Using the spin of an open shell in a 2-RDM bound: 7 electrons in 6 orbitals of the radical [CH2]N(C)OC

The radical C₃H₈NO (SMILES [CH2]N(C)OC, with its heavy atoms numbered from the left). Bond lengths in Å: N–C3 1.44; N–O 1.46. We keep 7 electrons in 6 localized ROHF/6-31G orbitals of the doublet, and freeze the other 34. Filled in the mean field: 1 = σ(N–C3), 2 = σ(N–O), 3 = sp(N). Half filled: 4 = p(C1). Empty: 5 = σ*(N–O), 6 = σ*(N–C3).

H = Σ h_pq E_pq + ½ Σ (pq|rs)(E_pq E_rs − δ_qr E_ps), where E_pq = a_p†a_q + b_p†b_q, and a and b annihilate up and down electrons. Our bounds are for this finite model, defined by these rounded integrals, with h_pq = h_qp, (pq|rs) = (qp|rs) = (rs|pq) and all others zero. Repulsion integrals under 15 were replaced by their mean field. All energies are in millihartree.
h11 = −3785, h22 = −3594, h33 = −3428, h44 = −2187, h55 = −2949, h66 = −2606, h12 = −163, h13 = −123, h14 = 31, h15 = −74, h16 = −573, h23 = −115, h24 = 2, h25 = −500, h26 = −36, h34 = −342, h35 = 63, h36 = −40, h45 = −84, h46 = −4, h56 = −17
(11|11) = 754, (11|22) = 437, (11|33) = 520, (11|44) = 304, (11|55) = 487, (11|66) = 671, (22|22) = 710, (22|33) = 467, (22|44) = 301, (22|55) = 673, (22|66) = 407, (33|33) = 663, (33|44) = 373, (33|55) = 516, (33|66) = 483, (44|44) = 499, (44|55) = 321, (44|66) = 286, (55|55) = 694, (55|66) = 455, (66|66) = 656
(12|12) = 20, (13|13) = 40, (15|15) = 29, (16|16) = 169, (23|23) = 26, (24|24) = 17, (25|25) = 200, (26|26) = 16, (34|34) = 65, (35|35) = 30, (36|36) = 24, (45|45) = 23, (56|56) = 25
(11|14) = −17, (11|16) = 70, (11|25) = 129, (11|26) = 27, (11|34) = 80, (11|35) = −27, (11|36) = 20, (22|12) = 33, (22|15) = 37, (22|16) = 103, (22|23) = 26, (22|24) = −47, (22|25) = −27, (22|34) = 64, (22|45) = 60, (22|56) = 15, (33|13) = 35, (33|16) = 136, (33|23) = 21, (33|24) = 15, (33|25) = 138, (33|34) = 107, (33|56) = −26, (44|16) = 49, (44|24) = 30, (44|25) = 40, (44|34) = −53, (44|45) = −40, (55|12) = 26, (55|15) = 27, (55|16) = 132, (55|23) = 18, (55|24) = −37, (55|25) = 17, (55|34) = 75, (55|45) = 51, (66|14) = −16, (66|16) = 26, (66|25) = 118, (66|26) = 23, (66|34) = 74, (66|35) = −20, (66|36) = 16
(12|15) = 22, (12|16) = 18, (12|56) = 17, (13|34) = 18, (13|36) = 26, (15|56) = 24, (16|25) = 59, (16|34) = 32, (23|34) = 16, (23|35) = 24, (24|25) = 36, (25|34) = 33, (25|45) = −29, (25|56) = −15, (26|56) = 15, (34|45) = 20

How cheaply can we narrow the window on the energy E of the lowest doublet, and how much comes from its spin alone? The variational 2-RDM (two-electron reduced density matrix) lower bound, or bootstrap, is a semidefinite program. Its unknowns are the one- and two-body moments (expectation values), and it minimizes ⟨H⟩ under conditions that the true state meets. The moments that it finds, the minimizer, need not be those of any state. They can be taken real, and averaged over spin rotations. For an open shell, averaging over rotations makes the program smaller but the bound weaker. We start with the sum rules ⟨N⟩ = 7, ⟨E_pq N⟩ = 7⟨E_pq⟩ and ⟨S²⟩ = ¾, and with ⟨O†O⟩ ≥ 0 for every O that removes two electrons (the P condition), adds two (Q) or moves one (G). Our plan from the start is to take the state with Sz = S in place of the average over rotations. In the first step we compare that with some cheap conditions, and then we set a target for the gap. At each later step we try further conditions, going on to larger ones, up to a limit, if none gains much. We shortlist them by their results, and from that list keep the cheapest that meets the target, or else the cheapest that gains at least two thirds as much as the best.

For orbital 1, say, α1 = a1†a1, β1 = b1†b1, α1′ = 1 − α1, n1 = E11, m1 = 2 − n1, q1 = n1 − 1, S1 is its spin, and z1 and s1 project on zero and single occupation. A configuration lists the number of electrons in each orbital. The upper bound comes from a trial state, here the lowest doublet eigenvector, at −14325.643. Its main configurations, with their weights rounded down, are 222100 96.9%, 202120 1.3%, 022102 0.65%, 221110 0.30%, 112111 0.19%, 212020 0.08%. Numbers are computed in floating point unless they are called proved. Proved bounds are rounded outwards. Unproved energies and gains can be off by 1 in their last digit, as we round them so that they add up. Working uses the printed numbers, an expectation value given without working uses the unrounded moments, and a 0 may be a small number rounded.

Step 1. P, Q and G give −14329.755, which leaves a gap of 4.112. We show a few of the moments, rounded, in units of 10⁻⁴. We mostly pick ones that differ a lot from the trial state's, or that a test below depends on.
moment | meaning | trial state | minimizer
z1 | σ(N–C3) empty | 68 | 78
m1n5 | holes in σ(N–C3) times electrons in σ*(N–O) | 35 | 129
n5n6 | electrons in σ*(N–O) times electrons in σ*(N–C3) | 27 | 164
S1·S4 | spin correlation of σ(N–C3) and p(C1) | 0 | 34
S4·S6 | spin correlation of p(C1) and σ*(N–C3) | 0 | 22
E53 | an electron from sp(N) to σ*(N–O) | 31 | 25
E51² | a pair from σ(N–C3) to σ*(N–O) | −225 | −548
Against the trial state, the minimizer changes the terms of H that move no electrons by +6.56. Among the others, it saves most on moving an electron from sp(N) to σ*(N–O) (−1.49), then a pair from σ(N–C3) to σ*(N–O) (−0.94), then an electron from p(C1) to σ*(N–O) (−0.92).

In this step we search separately for inequalities that involve the total spin, and reserve up to two numbered tests for them, even if other kinds of test promise more. To find the other numbered tests, we scan thousands of simple inequalities and equations at the minimizer, and pick a few that it breaks, favouring short ones with a large estimated gain.

(1) Let T = S3 + S4, the spin of sp(N) and p(C1), and R = S − T. They must couple to spin ½, so T·S = ½(S² + T² − R²) is 0 if T² = 0, and otherwise has these ranges: T² = ¾, −¼ to ¾; T² = 2, −½ to 1. So T² − T·S ≥ 0.
⟨T·R⟩ = ⟨S1·S3 + S2·S3 + S3·S5 + S3·S6 + S1·S4 + S2·S4 + S4·S5 + S4·S6⟩ = −4 + 5 + (−1) + 3 + 34 + 6 + (−29) + 22 = 36
With T·S = T² + T·R, ⟨T² − T·S⟩ = ⟨−T·R⟩ = −36, which is impossible. The trial state gives 7.9. Mixing in 36/43.9 ≈ 82% of the trial state would repair it, so alone it can close at most that much of the gap.

(2) The spin of p(C1) can couple to σ(N–C3) only while that holds one electron, and S1·S4 is −¾ in a singlet and ¼ in a triplet. So S1·S4 ≤ ¼ s1.
⟨¼ s1 − S1·S4⟩ = ¼(29) − 34 = −26.75, which is impossible. The trial state gives 7.8. So alone it can close at most 26.75/34.55 ≈ 77% of the gap.

(3) An odd number of electrons in p(C1) leaves a net spin. With Y = q4 and T = 2 S1 − S4 + 2 S6, Y + 2Tz is odd, so its square is at least 1, and averaging over rotations gives 3Y² + 4T² ≥ 3.
⟨Y²⟩ = ⟨1 − s4⟩ = 10000 − 9931 = 69
⟨T²⟩ = ⟨3 s1 + ¾ s4 + 3 s6 − 4 S1·S4 + 8 S1·S6 − 4 S4·S6⟩ = 3(29) + ¾(9931) + 3(32) − 4(34) + 8(−20) − 4(22) ≈ 7247
⟨3Y² + 4T² − 3⟩ = 3(69) + 4(7247) − 30000 = −805, which is impossible. The trial state gives 72.

Erdahl's T2 condition is ⟨O†O + OO†⟩ ≥ 0 for any sum O of products of a creator followed by two annihilators. The three-body terms cancel. Braces limit O to some orbitals. Three sets in braces give the orbitals for each of O's three factors. Doublet or quartet limits O to that spin. We can ask that a few orbitals have a positive reduced density matrix, with only the electron numbers and spins that the other orbitals can complete. Its higher moments are new unknowns, shared with any other condition on those orbitals.
A condition's cost is its number of Lagrange multipliers: one for an equation or inequality, and r(r + 1)/2 for each spin block with r rows, which makes 2034 for P, Q and G. Its least eigenvalue is that of its matrix at the current minimizer, in the moments' units, with a row for each distinct product of operators. Its gain is the rise in the bound when we add it and solve again. A density matrix has a row for each allowed state. Higher moments are chosen to make the least eigenvalue as large as possible, even where kept conditions share them.
Instead of averaging over rotations, we can take the member |ψ⟩ of the multiplet with Sz = S. Its up and down moments are then separate unknowns, the sum rules say that N↑ − 4, N↓ − 3 and S₊ = Σ a_p†b_p annihilate it, and each block has one change in Sz instead of one spin.
To search for good orbitals for a type of condition, we estimate the gains of many choices, solve with up to three of the most promising, and list the best. Other candidates may just take the orbitals of a numbered test. In all we solve with 12 conditions, and list 9.
condition | cost | least eigenvalue | gain
(1) alone | 1 | – | 0.223
(2) alone | 1 | – | 0.037
(3) alone | 1 | – | 0.107
(2) for every choice of orbitals | 30 | – | 0.091
(3) for every choice of orbitals | 60 | – | 0.107
T2 on {3,4,5} | 423 | −46 | 0.604
density matrix of {2,3,4,5} | 846 | −1.4 | 1.823
quartet T2 on {1,2,3,4,5}†{1,3,5,6}{2,3,5,6} | 1275 | −29 | 0.959
P, Q and G for Sz = S | 5772 | – | 2.216
Taking Sz = S gains most in this table, but we put a low cap on the others' cost. Adding all of T1 instead, as defined below, would gain 2.683 at a cost of 2695. As planned, we take Sz = S from now on, and the gap falls to 1.896. We set a target of 0.2.

Step 2.
moment | meaning | trial state | minimizer
m1n6 | holes in σ(N–C3) times electrons in σ*(N–C3) | 297 | 327
n5n6 | electrons in σ*(N–O) times electrons in σ*(N–C3) | 27 | 103
α4 − β4 | spin density of p(C1) | 9913 | 9892
α5 − β5 | spin density of σ*(N–O) | 31 | 41
E51E62 | electrons from σ(N–C3) to σ*(N–O) and from σ(N–O) to σ*(N–C3) | 381 | 235

T1 is like T2, but for products of three annihilators. The negative eigenvalues of the whole T1 matrix, over spin orbitals, add up to −391 in those units, with most weight on products of the orbitals 245 (7%), 125 (7%), 156 (6%) and 256 (6%). Those of T2 add up to −1983, led by 5†16 (4%), 2†16 (4%), 6†25 (3%) and 1†16 (3%).

(4) In a doublet, the spins of σ(N–O) and sp(N) are correlated equally along every axis, since S2·S3 − 3 S2z S3z has spin 2, which can't couple ½ to ½.
⟨S2·S3 − 3 S2z S3z⟩ = ⟨−½ α2′α3′ + ½ β2′α3′ + ½ α2′β3′ − a2†b3†b2a3 − ½ β2′β3′⟩ = −½(1) + ½(5) + ½(7) − 0 − ½(23) = −6, which is impossible.

(5) This tests the amplitude for moving a pair from σ(N–C3) to sp(N) with the T1 operators u = a1b1b6, v = a3b3b6 and w = a2b2b6, writing (u,v) for ⟨u†v + vu†⟩.
(u,u) = ⟨α1β1β6 + α1′β1′β6′⟩ = ⟨β6 + α1′β1′ − α1′β6 − β1′β6⟩ = 89 + 76 − 75 − 87 = 3
(v,v) = ⟨α3β3β6 + α3′β3′β6′⟩ = ⟨β6 + α3′β3′ − α3′β6 − β3′β6⟩ = 89 + 12 − 5 − 17 = 79
(w,w) = ⟨α2β2β6 + α2′β2′β6′⟩ = ⟨β6 + α2′β2′ − α2′β6 − β2′β6⟩ = 89 + 145 − 14 − 17 = 203
(u,v) = ⟨a3†b3†b1a1⟩ = 23
(u,w) = ⟨a2†b2†b1a1⟩ = 38
(v,w) = ⟨a3†b3†b2a2⟩ = 31
For O = 8u − 2v − w, (O,O) = 64(3) + 4(79) + 203 − 32(23) − 16(38) + 4(31) = −509, which is impossible. The trial state gives 162. So alone it can close at most 509/671 ≈ 76% of the gap.

T2′ extends T2 by letting each of its two squares add its own single annihilators, on any of the same orbitals, to O. Spin-resolved P, Q and G count only the part of O|ψ⟩ whose spin equals its Sz = M ≥ 0. With O′ = [S₊, O] and O″ = [S₊, O′], its squared norm is ⟨O†O⟩ − ⟨O′†O′⟩/(2M + 2) + ⟨O″†O″⟩/(2(2M + 2)(2M + 3)). The quadrupole sum rules say that all two-body operators of spin 2 have zero expectation in a doublet. A triangle inequality says that the probabilities of an occupation pattern on three spin orbitals and of its opposite have a nonnegative sum.
We solve with 16 conditions, and list 12.
condition | cost | least eigenvalue | gain
(5) alone | 1 | – | 0.109
T2 on {1,5} | 116 | −1.5 | 0.001
quadrupole sum rules | 120 | – | 0.162
T1 on {1,2,3,6} | 620 | −9.3 | 0.320
spin-resolved P | 786 | −8.7 | 0.062
spin-resolved Q | 786 | −10 | 0.044
density matrices of {1,2,6}, {1,3,6}, {1,5,6} and {2,5,6} | 872 | – | 0.607
all triangle inequalities | 880 | −1.9 | 0.005
T2′ on {1,2,5,6}†{1}{5,6} | 1128 | −11 | 0.170
T1 on {1,2}{5,6}{1,2,3,5,6} | 1128 | −14 | 0.439
T2 on {1,2,5}†{1,5}{1,5,6} | 1212 | −12 | 0.183
spin-resolved G | 3294 | −19 | 0.216
We keep the density matrices of {1,2,6}, {1,3,6}, {1,5,6} and {2,5,6}, and the gap falls to 1.289.

Step 3.
moment | meaning | trial state | minimizer
m3 | holes in sp(N) | 70 | 84
n5n6 | electrons in σ*(N–O) times electrons in σ*(N–C3) | 27 | 67
α4 − β4 | spin density of p(C1) | 9913 | 9893
α5 − β5 | spin density of σ*(N–O) | 31 | 40
E51E62 | electrons from σ(N–C3) to σ*(N–O) and from σ(N–O) to σ*(N–C3) | 381 | 216

The negative eigenvalues of T1 add up to −298, led by 245 (8%), 256 (8%), 235 (6%) and 156 (5%). Those of T2 add up to −1411, led by 2†35 (3%), 4†25 (3%), 5†25 (3%) and 2†25 (3%).

(6) This tests the amplitude for moving an electron from p(C1) to σ*(N–O) with the T1 operators u = b1b3b4, v = b2b3b4, w = b1b3b5 and x = b2b3b5.
(u,u) = ⟨β1β3β4 + β1′β3′β4′⟩ = ⟨β4 + β1′β3′ − β1′β4 − β3′β4⟩ = 64 + 10 − 15 − 54 = 5
(v,v) = ⟨β2β3β4 + β2′β3′β4′⟩ = ⟨β4 + β2′β3′ − β2′β4 − β3′β4⟩ = 64 + 22 − 29 − 54 = 3
(w,w) = ⟨β1β3β5 + β1′β3′β5′⟩ = ⟨β5 + β1′β3′ − β1′β5 − β3′β5⟩ = 176 + 10 − 15 − 28 = 143
(x,x) = ⟨β2β3β5 + β2′β3′β5′⟩ = ⟨β5 + β2′β3′ − β2′β5 − β3′β5⟩ = 176 + 22 − 167 − 28 = 3
(u,v) = ⟨−b2†b1β3′ + b2†b1β4⟩ = −1 + 5 = 4
(u,w) = ⟨b5†b4 − b5†b4β1′ − b5†b4β3′⟩ = 37 − 2 − 5 = 30
(u,x) = ⟨b2†b5†b4b1⟩ = 3
(v,w) = ⟨b1†b5†b4b2⟩ = 3
(v,x) = ⟨b5†b4 − b5†b4β2′ − b5†b4β3′⟩ = 37 − 32 − 5 = 0
(w,x) = ⟨−b2†b1β3′ + b2†b1β5⟩ = −1 + 10 = 9
For O = 6u − 4v − w − x, (O,O) = 36(5) + 16(3) + 143 + 3 − 48(4) − 12(30) − 12(3) + 8(3) + 8(0) + 2(9) = −172, which is impossible. The trial state gives 38. So alone it can close at most 172/210 ≈ 82% of the gap.

(7) In a doublet, the spins of p(C1) and σ*(N–O) are correlated equally along every axis, since S4·S5 − 3 S4z S5z has spin 2, which can't couple ½ to ½.
⟨S4·S5 − 3 S4z S5z⟩ = ⟨−½ α4α5 + ½ β4α5 + ½ α4β5 − a4†b5†b4a5 − ½ β4β5⟩ = −½(176) + ½(44) + ½(163) − 12 − ½(21) = −7, which is impossible.

We solve with 21 conditions, and list 12. From a long list like this one we also drop some at random, but never the best of all.
condition | cost | least eigenvalue | gain
(6) alone | 1 | – | 0.006
T2 on {1,2} | 116 | 12 | 0.000
quadrupole sum rules | 120 | – | 0.154
T2′ on {1,3,4,5}†{3}{4} | 440 | −1.1 | 0.003
spin-resolved P | 786 | −9.4 | 0.044
spin-resolved Q | 786 | −8.8 | 0.042
density matrices of {1,2,5}, {2,3,5}, {2,4,5} and {3,4,5} | 872 | – | 0.231
T1 on {1,2}{5,6}{1,2,3,5,6} | 1128 | −7.9 | 0.129
T1 on {2,4,5}{2,3,5,6}{3,4,5,6} | 2462 | −15 | 0.297
T1 on {1,2,3,4,5} | 2660 | −15 | 0.467
T2 on {2,3,5}†{4,5}{2,3,4,5} | 2892 | −9.6 | 0.099
spin-resolved G | 3294 | −18 | 0.210
We keep T1 on {1,2,3,4,5}, and the gap falls to 0.822.

Step 4.
moment | meaning | trial state | minimizer
m1n5 | holes in σ(N–C3) times electrons in σ*(N–O) | 35 | 65
n5n6 | electrons in σ*(N–O) times electrons in σ*(N–C3) | 27 | 61
α3 − β3 | spin density of sp(N) | 41 | 47
α4 − β4 | spin density of p(C1) | 9913 | 9901
E51E62 | electrons from σ(N–C3) to σ*(N–O) and from σ(N–O) to σ*(N–C3) | 381 | 234
Against the trial state, the minimizer changes the terms of H that move no electrons by +2.13. Among the others, it saves most on moving two electrons from σ(N–C3) and σ(N–O) to σ*(N–O) and σ*(N–C3) (−0.53), then a pair from σ(N–O) to σ*(N–O) (−0.35), then a pair from σ(N–C3) to σ*(N–C3) (−0.28).

The negative eigenvalues of T1 add up to −132, led by 156 (11%), 256 (10%), 126 (6%) and 136 (6%). Those of T2 add up to −680, led by 5†16 (4%), 2†16 (4%), 6†16 (4%) and 1†16 (4%).

We solve with 13 conditions, and list 11.
condition | cost | least eigenvalue | gain
quadrupole sum rules | 120 | – | 0.032
spin-resolved Q | 786 | −2.4 | 0.016
spin-resolved P | 786 | −2.6 | 0.004
all triangle inequalities | 880 | 0.64 | 0.000
T2′ on {2,5,6}†{6}{1,5,6} | 912 | −2.7 | 0.008
T2′ on {1,2,5} | 1896 | −0.63 | 0.003
spin-resolved G | 3294 | −4.4 | 0.043
T2 on {1,2,3,5,6}†{1,6}{1,2,6} | 3320 | −3.6 | 0.018
T1 on {5,6}{1,2,4}{1,2,3,4,5,6} | 3546 | −7.6 | 0.113
T2 on {1,2,5,6} | 8432 | −8.0 | 0.082
all of T1 | 8610 | −10 | 0.386
We keep all of T1, and the gap falls to 0.436.

Step 5.
moment | meaning | trial state | minimizer
m1m3 | holes in σ(N–C3) times holes in sp(N) | 9 | 20
n5n6 | electrons in σ*(N–O) times electrons in σ*(N–C3) | 27 | 41
α3 − β3 | spin density of sp(N) | 41 | 45
α4 − β4 | spin density of p(C1) | 9913 | 9907
E61E52 | electrons from σ(N–C3) to σ*(N–C3) and from σ(N–O) to σ*(N–O) | −875 | −905

The whole T1 matrix has hardly any negative part. The negative eigenvalues of T2 add up to −126, led by 2†25 (6%), 6†16 (5%), 1†16 (5%) and 5†25 (4%).

condition | cost | least eigenvalue | gain
quadrupole sum rules | 120 | – | 0.016
spin-resolved P | 786 | −0.49 | 0.004
spin-resolved Q | 786 | −0.70 | 0.005
density matrices of {1,2,3}, {1,2,4}, {1,2,5} and {1,3,4} | 872 | – | 0.003
spin-resolved G | 3294 | −1.7 | 0.024
T1 on {5,6}{1,2,4}{1,2,3,4,5,6} | 3546 | 0.04 | 0.000
T2 on {1,2,3,6}†{1,6}{1,2,3,5} | 8644 | −0.73 | 0.010
T2′ on {1,2,3,5,6}†{1,6}{1,2,3} | 8840 | −0.31 | 0.003
T2 on {1,2,3,6}†{1,2,5,6}{1,2,3,5,6} | 20272 | −0.98 | 0.018
T2′ on {1,2,4,5,6} | 36960 | −2.9 | 0.096
T2′ on {1,2,3,4,5,6}†{1,2,3,5,6}{1,2,3,5,6} | 53166 | −3.9 | 0.215
T2 on {1,2,3,5,6}†{1,2,5,6}{1,2,3,4,5} | 55820 | −2.6 | 0.169
The last addition has cut the gain of T1 on {5,6}{1,2,4}{1,2,3,4,5,6} from 0.113 to 0.000. We keep T2′ on {1,2,3,4,5,6}†{1,2,3,5,6}{1,2,3,5,6}, and the gap falls to 0.221.

We stop here, as the conditions have grown too costly.

The bound falls short of the target. All three spin-resolved conditions and the quadrupole sum rules, in place of our additions, would leave 1.521. Leaving out each addition in turn would lose 0.000, 0.000, 0.043 and 0.215. For comparison, P, Q and G for Sz = S would leave 0.457 with all of T1 at a cost of 8610, or 0.038 with all of T2′ at a cost of 109632.

For the conditions that we kept, the Lagrange multipliers write H as a constant plus terms with nonnegative expectation values (a sum-of-squares certificate, too long to print). Rounding them and the trial state, checking in exact arithmetic and rounding the result outwards proves −14325.864 ≤ E ≤ −14325.642.
Evaluating the certificate in the trial state shows where the remaining gap is, rounded so as to add up: 0.001 in P, 0.011 in Q, 0.091 in G, 0.036 in all of T1 and 0.082 in T2′ on {1,2,3,4,5,6}†{1,2,3,5,6}{1,2,3,5,6}. The other conditions have under 0.001 each.